N-representability conditions along a potential curve: starting from one C=C bond and one C–H σ bond of 1,3-pentadiene with its H6–C1–C2–C3 dihedral at 0°

We compare three geometries.
A. 1,3-pentadiene (C₅H₈, SMILES C=C/C=C/C, with its heavy atoms numbered from the left), with its H6–C1–C2–C3 dihedral at 0°. Bond lengths in Å: C1–C2 1.33; C1–H7 1.08.
B. 1,3-pentadiene, turned about its C1–C2 bond so that the dihedral H6–C1–C2–C3 is 30° (from 0°). Bond lengths in Å: C1–C2 1.33; C1–H7 1.08.
C. 1,3-pentadiene, turned about its C1–C2 bond so that the dihedral H6–C1–C2–C3 is 80° (from 0°). Bond lengths in Å: C1–C2 1.33; C1–H7 1.08.

We keep 6 electrons in 6 localized RHF/6-31G orbitals, and freeze the other 32. Filled in the mean field: 1 = σ(C1–C2), 2 = σ(C1–H7), 3 = π(C1–C2). Empty: 4 = π*(C1–C2), 5 = σ*(C1–H7), 6 = σ*(C1–C2).

H = Σ h_pq E_pq + ½ Σ (pq|rs)(E_pq E_rs − δ_qr E_ps), where E_pq = a_p†a_q + b_p†b_q, and a and b annihilate up and down electrons. Our bounds are for this finite model, defined by these rounded integrals, with h_pq = h_qp, (pq|rs) = (qp|rs) = (rs|pq) and all others zero. Repulsion integrals under 15 were replaced by their mean field. All energies are in millihartree. H leaves out the nuclear repulsion and the frozen electrons' energy, which change with the geometry, so only the gaps can be compared between geometries. Each integral is given at A/B/C.
h11 = −3392/−3391/−3377, h22 = −2893/−2890/−2874, h33 = −2486/−2479/−2421, h44 = −2253/−2251/−2222, h55 = −2019/−2019/−2020, h66 = −2092/−2090/−2079, h12 = −136/−136/−136, h15 = −54/−54/−53, h16 = −172/−172/−172, h23 = 0/−26/−65, h24 = 0/0/−22, h25 = −342/−341/−336, h26 = −100/−100/−98, h34 = −197/−196/−190, h45 = 0/48/124, h46 = 0/−1/−4, h56 = −47/−47/−50
(11|11) = 759/760/761, (11|22) = 412/412/411, (11|33) = 506/505/495, (11|44) = 515/516/517, (11|55) = 424/424/420, (11|66) = 682/682/683, (22|22) = 690/689/682, (22|33) = 370/371/377, (22|44) = 386/385/372, (22|55) = 645/644/640, (22|66) = 424/424/425, (33|33) = 441/439/426, (33|44) = 455/454/442, (33|55) = 369/369/373, (33|66) = 490/489/481, (44|44) = 494/493/490, (44|55) = 386/384/370, (44|66) = 522/522/520, (55|55) = 651/650/648, (55|66) = 435/435/432, (66|66) = 667/667/666
(12|12) = 15/15/15, (13|13) = 62/61/55, (14|14) = 24/25/29, (15|15) = 20/20/19, (16|16) = 146/146/146, (23|23) = 19/19/22, (24|24) = 24/23/21, (25|25) = 159/159/159, (26|26) = 21/21/22, (34|34) = 134/134/126, (36|36) = 26/26/26, (45|45) = 17/17/15, (46|46) = 41/41/40, (56|56) = 23/23/22
(11|25) = 105/105/103, (11|26) = 33/33/34, (22|12) = 23/23/23, (22|15) = 27/27/27, (22|16) = 86/86/86, (22|24) = 0/0/22, (22|34) = 109/108/105, (33|25) = 74/74/73, (33|26) = 17/17/15, (44|16) = 0/0/−21, (44|25) = 84/84/77, (44|26) = 16/16/18, (44|34) = 0/0/−24, (55|12) = 16/16/16, (55|15) = 20/20/20, (55|16) = 93/93/92, (55|24) = 0/0/20, (55|34) = 106/106/102, (66|25) = 109/108/107, (66|26) = 25/24/25
(12|15) = 16/16/15, (13|24) = 17/17/16, (13|46) = 46/45/42, (14|36) = 25/25/26, (15|56) = 18/18/18, (16|25) = 38/38/37, (16|34) = 106/106/103, (23|24) = 21/21/20, (23|45) = 15/15/0, (24|35) = 15/0/0, (24|45) = 18/18/15, (25|34) = 36/36/33, (26|56) = 18/18/18

We want one set of conditions that bounds the energy E of the lowest singlet well at all three geometries. Which are needed where? The variational 2-RDM (two-electron reduced density matrix) lower bound, or bootstrap, is a semidefinite program. Its unknowns are the one- and two-body moments (expectation values), and it minimizes ⟨H⟩ under conditions that the true state meets. The moments that it finds, the minimizer, need not be those of any state. They can be taken real, and averaged over spin rotations and the changes of orbitals' signs that leave H unchanged. We start with the sum rules ⟨N⟩ = 6, ⟨E_pq N⟩ = 6⟨E_pq⟩ and ⟨S²⟩ = 0, and with ⟨O†O⟩ ≥ 0 for every O that removes two electrons (the P condition), adds two (Q) or moves one (G). At each step we try further conditions, going on to larger ones, up to a limit, if none gains much. We shortlist them by their results, and from that list keep the cheapest that lowers the largest gap at least nine tenths as much as the best.

For orbital 1, say, α1 = a1†a1, β1 = b1†b1, α1′ = 1 − α1, n1 = E11, m1 = 2 − n1, S1 is its spin, and z1, s1 and d1 project on zero, single and double occupation. Numbers are computed in floating point unless they are called proved. Proved bounds are rounded outwards. Unproved energies and gains can be off by 1 in their last digit, as we round them so that they add up. Working uses the printed numbers, an expectation value given without working uses the unrounded moments, and a 0 may be a small number rounded.

The upper bounds come from trial states. Their main configurations are given as the number of electrons in each orbital, with their weights rounded down.
At A, the lowest singlet eigenvector is at −10757.945, with 222000 95.2%, 220200 2.7%, 121101 0.74%, 202020 0.73%, 022002 0.25%, 211110 0.14%.
At B, the lowest singlet eigenvector is at −10736.477, with 222000 95.1%, 220200 2.8%, 121101 0.74%, 202020 0.73%, 022002 0.25%, 211110 0.11%.
At C, the lowest singlet eigenvector is at −10594.918, with 222000 93.9%, 220200 3.6%, 202020 0.77%, 121101 0.73%, 022002 0.25%, 220110 0.14%.

Step 1. P, Q and G leave gaps of 5.108, 3.352 and 3.465.

We look at A. We show a few of the moments, rounded, in units of 10⁻⁴. We mostly pick ones that differ a lot from the trial state's, or that a test below depends on.
moment | meaning | trial state | minimizer
d5 | σ*(C1–H7) doubly occupied | 77 | 100
m1m2 | holes in σ(C1–C2) times holes in σ(C1–H7) | 9 | 89
n4n5 | electrons in π*(C1–C2) times electrons in σ*(C1–H7) | 27 | 119
S4·S5 | spin correlation of π*(C1–C2) and σ*(C1–H7) | −11 | −15
E52² | a pair from σ(C1–H7) to σ*(C1–H7) | −1740 | −1863
E32E54 | electrons from σ(C1–H7) to π(C1–C2) and from π*(C1–C2) to σ*(C1–H7) | −213 | −346
E41E63 | electrons from σ(C1–C2) to π*(C1–C2) and from π(C1–C2) to σ*(C1–C2) | 111 | −51
Against the trial state, the minimizer changes the terms of H that move no electrons by +6.04. Among the others, it saves most on moving two electrons from σ(C1–C2) and π(C1–C2) to π*(C1–C2) and σ*(C1–C2) (−2.06), then a pair from σ(C1–H7) to σ*(C1–H7) (−1.96), then a pair from π(C1–C2) to π*(C1–C2) (−1.93).
With K = n4 + n5 + n6 electrons excited, ⟨K(K − 1)⟩/⟨K⟩ would be 1 for double excitations alone. It is 1.05 in the trial state and 1.43 in the minimizer, whose excitations come in larger bunches.

To find the numbered tests, we scan thousands of simple inequalities at the minimizer, and pick a few that it breaks, favouring short ones with a large estimated gain. For contrast, we sometimes add one that it meets.

(1) An odd number of electrons in π*(C1–C2) leaves a net spin. With Y = n4 − 1 and T = S4 + 2 S5, Y + 2Tz is odd, so its square is at least 1, and averaging over rotations gives 3Y² + 4T² ≥ 3.
⟨Y²⟩ = ⟨1 − n4 + 2 d4⟩ = 10000 − 714 + 2(315) = 9916
⟨T²⟩ = ⟨¾ s4 + 3 s5 + 4 S4·S5⟩ = ¾(83) + 3(6) + 4(−15) = 20.25
⟨3Y² + 4T² − 3⟩ = 3(9916) + 4(20.25) − 30000 = −171, which is impossible. The trial state gives 74.

Erdahl's T2 condition is ⟨O†O + OO†⟩ ≥ 0 for any sum O of products of a creator followed by two annihilators. The three-body terms cancel.
(2) This tests the amplitude for moving two electrons from σ(C1–H7) and π*(C1–C2) to π(C1–C2) and σ*(C1–H7) with the T2 operators u = b5†a2a5, v = b4†a3a5 and w = b5†a3a4, writing (u,v) for ⟨u†v + vu†⟩.
(u,u) = ⟨α2α5β5′ + α2′α5′β5⟩ = ⟨½ n5 − d5 + ⅔ S2·S5⟩ = ½(205) − 100 + ⅔(0) = 2.5
(v,v) = ⟨α3β4′α5 + α3′β4α5′⟩ = ⟨½ n5 + ¼ m3n4 − ¼ m3n5 − ¼ n4n5 + ⅓ S3·S4 + ⅓ S3·S5 + ⅓ S4·S5⟩ = ½(205) + ¼(1343) − ¼(114) − ¼(119) + ⅓(−31) + ⅓(5) + ⅓(−15) ≈ 366
(w,w) = ⟨α3α4β5′ + α3′α4′β5⟩ = ⟨½ n4 − ¼ m3n4 + ¼ m3n5 − ¼ n4n5 + ⅓ S3·S4 + ⅓ S3·S5 + ⅓ S4·S5⟩ = ½(714) − ¼(1343) + ¼(114) − ¼(119) + ⅓(−31) + ⅓(5) + ⅓(−15) ≈ 6.3
(u,v) = ⟨−a3†b5†b4a2⟩ = ⟨−⅓ E32E54 − ⅙ E52E34⟩ = −⅓(−346) − ⅙(162) ≈ 88
(u,w) = ⟨a2†a5†a4a3⟩ = ⟨⅙ E23E54 − ⅙ E53E24⟩ = ⅙(−13) − ⅙(4) ≈ −2.8
(v,w) = ⟨−a5†b5†b4a4⟩ = ⟨−½ E54²⟩ = −½(−27) = 13.5
For O = 5u − v + w, (O,O) = 25(2.5) + 366 + 6.3 − 10(88) + 10(−2.8) − 2(13.5) ≈ −500, which is impossible. The trial state gives 70.

We look at B.
moment | meaning | trial state | minimizer
z1 | σ(C1–C2) empty | 30 | 41
m2n4 | holes in σ(C1–H7) times electrons in π*(C1–C2) | 33 | 134
n4n5 | electrons in π*(C1–C2) times electrons in σ*(C1–H7) | 26 | 143
S1·S4 | spin correlation of σ(C1–C2) and π*(C1–C2) | 19 | 29
E43² | a pair from π(C1–C2) to π*(C1–C2) | −3314 | −3438
Against the trial state, the minimizer changes the terms of H that move no electrons by +4.79. Among the others, it saves most on moving a pair from π(C1–C2) to π*(C1–C2) (−1.66), then two electrons from σ(C1–C2) and π(C1–C2) to π*(C1–C2) and σ*(C1–C2) (−1.61), then a pair from σ(C1–C2) to σ*(C1–C2) (−1.13).
⟨K(K − 1)⟩/⟨K⟩ is 1.43, against 1.05 in the trial state.

(3) The spin of π*(C1–C2) can couple to σ(C1–C2) only while that holds one electron, and S1·S4 is −¾ in a singlet and ¼ in a triplet. So S1·S4 ≤ ¼ s1.
⟨¼ s1 − S1·S4⟩ = ¼(73) − 29 = −10.75, which is impossible. The trial state gives 1.9.

We look at C.
moment | meaning | trial state | minimizer
d6 | σ*(C1–C2) doubly occupied | 31 | 41
m3n5 | holes in π(C1–C2) times electrons in σ*(C1–H7) | 56 | 172
n4n5 | electrons in π*(C1–C2) times electrons in σ*(C1–H7) | 42 | 165
S4·S6 | spin correlation of π*(C1–C2) and σ*(C1–C2) | −37 | −45
E41E63 | electrons from σ(C1–C2) to π*(C1–C2) and from π(C1–C2) to σ*(C1–C2) | 14 | −116
Against the trial state, the minimizer changes the terms of H that move no electrons by +5.40. Among the others, it saves most on moving two electrons from σ(C1–C2) and π(C1–C2) to π*(C1–C2) and σ*(C1–C2) (−1.97), then a pair from π(C1–C2) to π*(C1–C2) (−1.28), then a pair from σ(C1–C2) to σ*(C1–C2) (−1.27).
⟨K(K − 1)⟩/⟨K⟩ is 1.39, against 1.05 in the trial state.

(4) The spin of σ*(C1–C2) can't pair fully with σ(C1–C2) and π*(C1–C2) at once. They have spin j ≤ 1, and its product with a spin ½ is at least −(j + 1)/2. So S6·(S1 + S4) ≥ −s6.
⟨s6 + S1·S6 + S4·S6⟩ = 72 + (−42) + (−45) = −15, which is impossible. The trial state gives 2.

T1 is like T2, but for products of three annihilators. T2′ extends T2 by letting each of its two squares add its own single annihilators, on any of the same orbitals, to O. Braces limit O to some orbitals. Three sets in braces give the orbitals for each of O's three factors. Doublet or quartet limits O to that spin. We can ask that a few orbitals have a positive reduced density matrix, with only the electron numbers and spins that the other orbitals can complete. Its higher moments are new unknowns, shared with any other condition on those orbitals.
A condition's cost is its number of Lagrange multipliers: one for an equation or inequality, and r(r + 1)/2 for each spin block with r rows, which makes 2034 for P, Q and G. Its gain is the rise in the bound when we add it and solve again.
To search for good orbitals for a type of condition, we estimate the gains of many choices at one geometry, solve with up to three of the most promising, and list the best at that geometry. Other candidates may just take the orbitals of a numbered test. In all we solve with 22 conditions, and list 13.
condition | cost | gain at A | gain at B | gain at C | largest gap
(4) alone | 1 | 0.251 | 0.112 | 0.136 | 4.857
(2) with any coefficients | 6 | 0.824 | 0.067 | 0.000 | 4.284
density matrix of {4,5} | 15 | 0.169 | 0.000 | 0.000 | 4.939
density matrix of {1,4} | 15 | 0.078 | 0.089 | 0.091 | 5.030
(1) for every choice of orbitals | 30 | 0.209 | 0.000 | 0.000 | 4.899
(3) for every choice of orbitals | 30 | 0.290 | 0.106 | 0.111 | 4.818
(4) for every choice of orbitals | 60 | 0.450 | 0.170 | 0.200 | 4.658
T2′ on {1,4} | 81 | 0.072 | 0.081 | 0.072 | 5.036
density matrix of {2,4,5} | 105 | 0.877 | 0.420 | 0.240 | 4.231
density matrix of {1,4,6} | 105 | 0.796 | 0.433 | 0.385 | 4.312
quartet T2 on {2,3,5}†{2,4,5}{3,4,5} | 171 | 2.111 | 0.917 | 0.527 | 2.997
T2 on {2,5}†{2,5}{3,4} | 172 | 2.005 | 0.726 | 0.229 | 3.236
T1 on {2,3,4,5} | 220 | 1.979 | 0.947 | 0.693 | 3.129
We keep quartet T2 on {2,3,5}†{2,4,5}{3,4,5}, and the gaps become 2.997, 2.435 and 2.938.

Step 2. The largest gap is at A.
moment | meaning | trial state | minimizer
d4 | π*(C1–C2) doubly occupied | 281 | 314
m1m2 | holes in σ(C1–C2) times holes in σ(C1–H7) | 9 | 117
m1n4 | holes in σ(C1–C2) times electrons in π*(C1–C2) | 91 | 141
m2n6 | holes in σ(C1–H7) times electrons in σ*(C1–C2) | 11 | 107
E41E63 | electrons from σ(C1–C2) to π*(C1–C2) and from π(C1–C2) to σ*(C1–C2) | 111 | −2
⟨K(K − 1)⟩/⟨K⟩ is 1.40, against 1.05 in the trial state.

(5) An orbital that is empty or doubly occupied acts as a spin ½ (Anderson's pseudospin), which adding a pair flips. W = ¼[(n1 − 1)(n2 − 1) + (E12² + E21²)] is a product of the pseudospins of σ(C1–C2) and σ(C1–H7). It is ¼ or −¾ if neither is singly occupied, and otherwise 0. So W ≤ ¼(1 − s1).
⟨¼(1 − s1) − W⟩ = ⟨¼ m2 + ½ z1 − ¼ m1m2 − ½ E21²⟩ = ¼(196) + ½(38) − ¼(117) − ½(64) = 6.75, so it holds. The trial state gives 47.

(6) W = S4·S6 − 3 S1·S4 vanishes unless π*(C1–C2) has an unpaired electron. If only orbital 6 has one too, W ≥ −¾, and if only 1 has, W ≥ −¾. If both have, W is −½ in the quartet and ½ ± ½√13 in the doublets. So, rounding down, W ≥ −(11/8) s4.
⟨(11/8) s4 + S4·S6 − 3 S1·S4⟩ = (11/8)(71) + (−41) − 3(34) ≈ −45, which is impossible. The trial state gives 36.

(7) An odd number of electrons in σ(C1–C2), π*(C1–C2) and σ*(C1–C2) leaves a net spin. With Y = m1 − n4 − n6 + 1 and T = S1 + S4 + S6, Y + 2Tz is odd, so 3Y² + 4T² ≥ 3.
⟨Y²⟩ = ⟨1 + 3 m1 − n4 − n6 + 2 z1 + 2 d4 + 2 d6 − 2 m1n4 − 2 m1n6 + 2 n4n6⟩ = 10000 + 3(162) − 698 − 154 + 2(38) + 2(314) + 2(42) − 2(141) − 2(233) + 2(109) = 9892
⟨T²⟩ = ⟨¾ s1 + ¾ s4 + ¾ s6 + 2 S1·S4 + 2 S1·S6 + 2 S4·S6⟩ = ¾(85) + ¾(71) + ¾(70) + 2(34) + 2(−47) + 2(−41) = 61.5
⟨3Y² + 4T² − 3⟩ = 3(9892) + 4(61.5) − 30000 = −78, which is impossible. The trial state gives 15.8. Mixing in 78/93.8 ≈ 83% of the trial state would repair it, so alone it can close at most that much of the gap.

We solve with 28 conditions, and list 11.
condition | cost | gain at A | gain at B | gain at C | largest gap
(7) alone | 1 | 0.072 | 0.060 | 0.023 | 2.925
T2′ on {1,4} | 81 | 0.136 | 0.072 | 0.072 | 2.866
density matrix of {1,2,5} | 105 | 0.511 | 0.276 | 0.138 | 2.800
density matrix of {1,4,6} | 105 | 0.406 | 0.241 | 0.241 | 2.697
T1 on {1,2,4,6} | 220 | 0.592 | 0.285 | 0.326 | 2.612
quartet T2 on {1,2,4,6}†{1,4,6}{3,4,6} | 300 | 0.492 | 0.388 | 0.373 | 2.565
T2 on {1,2,6}†{2,5}{1,2,5} | 345 | 0.572 | 0.247 | 0.070 | 2.868
T2 on {1,3,4}†{1,6}{1,3,6} | 345 | 0.419 | 0.262 | 0.397 | 2.578
T1 on {1,2,3}{1,2,3}{2,4,5,6} | 616 | 1.397 | 0.959 | 0.981 | 1.957
T2′ on {1,2,4}†{1,4}{3,6} | 673 | 0.562 | 0.338 | 0.250 | 2.688
T1 on {1,2,3,4,6} | 875 | 1.632 | 1.112 | 1.258 | 1.680
We keep T1 on {1,2,3,4,6}, and the gaps become 1.365, 1.323 and 1.680.

Step 3. The largest gap is at C.
moment | meaning | trial state | minimizer
m2m3 | holes in σ(C1–H7) times holes in π(C1–C2) | 33 | 148
m2n4 | holes in σ(C1–H7) times electrons in π*(C1–C2) | 49 | 167
n4n5 | electrons in π*(C1–C2) times electrons in σ*(C1–H7) | 42 | 160
E43² | a pair from π(C1–C2) to π*(C1–C2) | −3771 | −3844
E61E43 | electrons from σ(C1–C2) to σ*(C1–C2) and from π(C1–C2) to π*(C1–C2) | −1486 | −1542
⟨K(K − 1)⟩/⟨K⟩ is 1.29, against 1.05 in the trial state.

We solve with 16 conditions, and list 6.
condition | cost | gain at A | gain at B | gain at C | largest gap
T2′ on {5,6}†{2,5}{2,4,5,6} | 583 | 0.000 | 0.017 | 0.053 | 1.627
T2′ on {3,4,5} | 606 | 0.000 | 0.000 | 0.014 | 1.666
T2′ on {2,3,4,5}†{2,5}{3,5} | 744 | 0.073 | 0.033 | 0.016 | 1.664
quartet T2 on {1,2,4,5}†{2,4,5,6}{3,4,5,6} | 820 | 0.218 | 0.149 | 0.168 | 1.512
T2 on {1,2,3,4,5,6}†{2}{4,5,6} | 837 | 0.033 | 0.056 | 0.079 | 1.601
density matrix of {2,4,5,6} | 860 | 0.262 | 0.277 | 0.455 | 1.225
We keep the density matrix of {2,4,5,6}, and the gaps become 1.103, 1.046 and 1.225.

Step 4. The largest gap is at C.
moment | meaning | trial state | minimizer
m3 | holes in π(C1–C2) | 876 | 907
m1n5 | holes in σ(C1–C2) times electrons in σ*(C1–H7) | 12 | 34
n4n5 | electrons in π*(C1–C2) times electrons in σ*(C1–H7) | 42 | 70
E43² | a pair from π(C1–C2) to π*(C1–C2) | −3771 | −3830
E61E43 | electrons from σ(C1–C2) to σ*(C1–C2) and from π(C1–C2) to π*(C1–C2) | −1486 | −1539

We solve with 25 conditions, and list 10.
condition | cost | gain at A | gain at B | gain at C | largest gap
T2 on {3,4}†{1,2,5,6}{1,2,5,6} | 606 | 0.058 | 0.003 | 0.000 | 1.225
T2′ on {1,2,3}†{6}{1,2,3,4} | 673 | 0.000 | 0.002 | 0.010 | 1.215
T2 on {1,2,3,4,5,6}†{2}{1,4,5} | 837 | 0.048 | 0.028 | 0.005 | 1.220
density matrix of {1,3,4,6} | 860 | 0.063 | 0.064 | 0.102 | 1.123
T1 on {1,2,3,4,5} | 875 | 0.084 | 0.062 | 0.083 | 1.142
T2 on {1,2,3,4,6}†{1,6}{1,3,4} | 1865 | 0.018 | 0.045 | 0.069 | 1.156
T2′ on {1,2,3,4,5,6}†{1,3}{4,6} | 2130 | 0.000 | 0.008 | 0.034 | 1.191
all of T1 | 2695 | 0.400 | 0.329 | 0.480 | 0.745
T2′ on {1,2,3,4,6}†{1,3}{2,4,5,6} | 5098 | 0.025 | 0.079 | 0.098 | 1.127
T2 on {1,2,3,4,5,6}†{2,3,4,5}{2,3,4,5} | 5322 | 0.225 | 0.106 | 0.132 | 1.093
We keep all of T1, and the gaps become 0.703, 0.717 and 0.745.

Step 5. The largest gap is at C.
moment | meaning | trial state | minimizer
m1m2 | holes in σ(C1–C2) times holes in σ(C1–H7) | 10 | 28
m1n5 | holes in σ(C1–C2) times electrons in σ*(C1–H7) | 12 | 27
m2n6 | holes in σ(C1–H7) times electrons in σ*(C1–C2) | 11 | 28
E52E43 | electrons from σ(C1–H7) to σ*(C1–H7) and from π(C1–C2) to π*(C1–C2) | −624 | −684
E61E43 | electrons from σ(C1–C2) to σ*(C1–C2) and from π(C1–C2) to π*(C1–C2) | −1486 | −1530

We solve with 10 conditions, and list 6.
condition | cost | gain at A | gain at B | gain at C | largest gap
density matrix of {2,3,4,5} | 860 | 0.108 | 0.055 | 0.088 | 0.662
T1 on {1,2,3,4,5} | 875 | 0.000 | 0.000 | 0.000 | 0.745
quartet T2 | 4095 | 0.177 | 0.060 | 0.105 | 0.657
T2 on {1,2,3,4,5,6}†{1,3,4}{3,4,6} | 4236 | 0.040 | 0.021 | 0.037 | 0.708
T2′ on {2,3,4,5}†{2,3,5}{1,2,3,4,5} | 5131 | 0.043 | 0.022 | 0.017 | 0.728
T2 on {1,3,4,5,6}†{1,4,5,6}{2,3,4,6} | 12015 | 0.186 | 0.165 | 0.153 | 0.592
We keep T2 on {1,3,4,5,6}†{1,4,5,6}{2,3,4,6}, and the gaps become 0.517, 0.552 and 0.592.

The non-parallelity error, the largest gap less the smallest, has gone from 1.756 to 0.075. For comparison, P, Q and G would leave 0.740, 0.756 and 0.783 with all of T1 at a cost of 2695, or 0.080, 0.085 and 0.073 with all of T2′ at a cost of 30201.

For the conditions that we kept, the Lagrange multipliers write H as a constant plus terms with nonnegative expectation values (a sum-of-squares certificate, too long to print). Rounding them and the trial states, checking in exact arithmetic and rounding the result outwards proves −10758.463 ≤ E(A) ≤ −10757.944, −10737.030 ≤ E(B) ≤ −10736.477 and −10595.510 ≤ E(C) ≤ −10594.917.
Evaluating the certificate in the trial state shows where the remaining gap at C is, rounded so as to add up: 0.041 in P, 0.049 in Q, 0.239 in G, 0.017 in the density matrix of {2,4,5,6}, 0.130 in all of T1 and 0.116 in T2 on {1,3,4,5,6}†{1,4,5,6}{2,3,4,6}. The other conditions have under 0.001 each.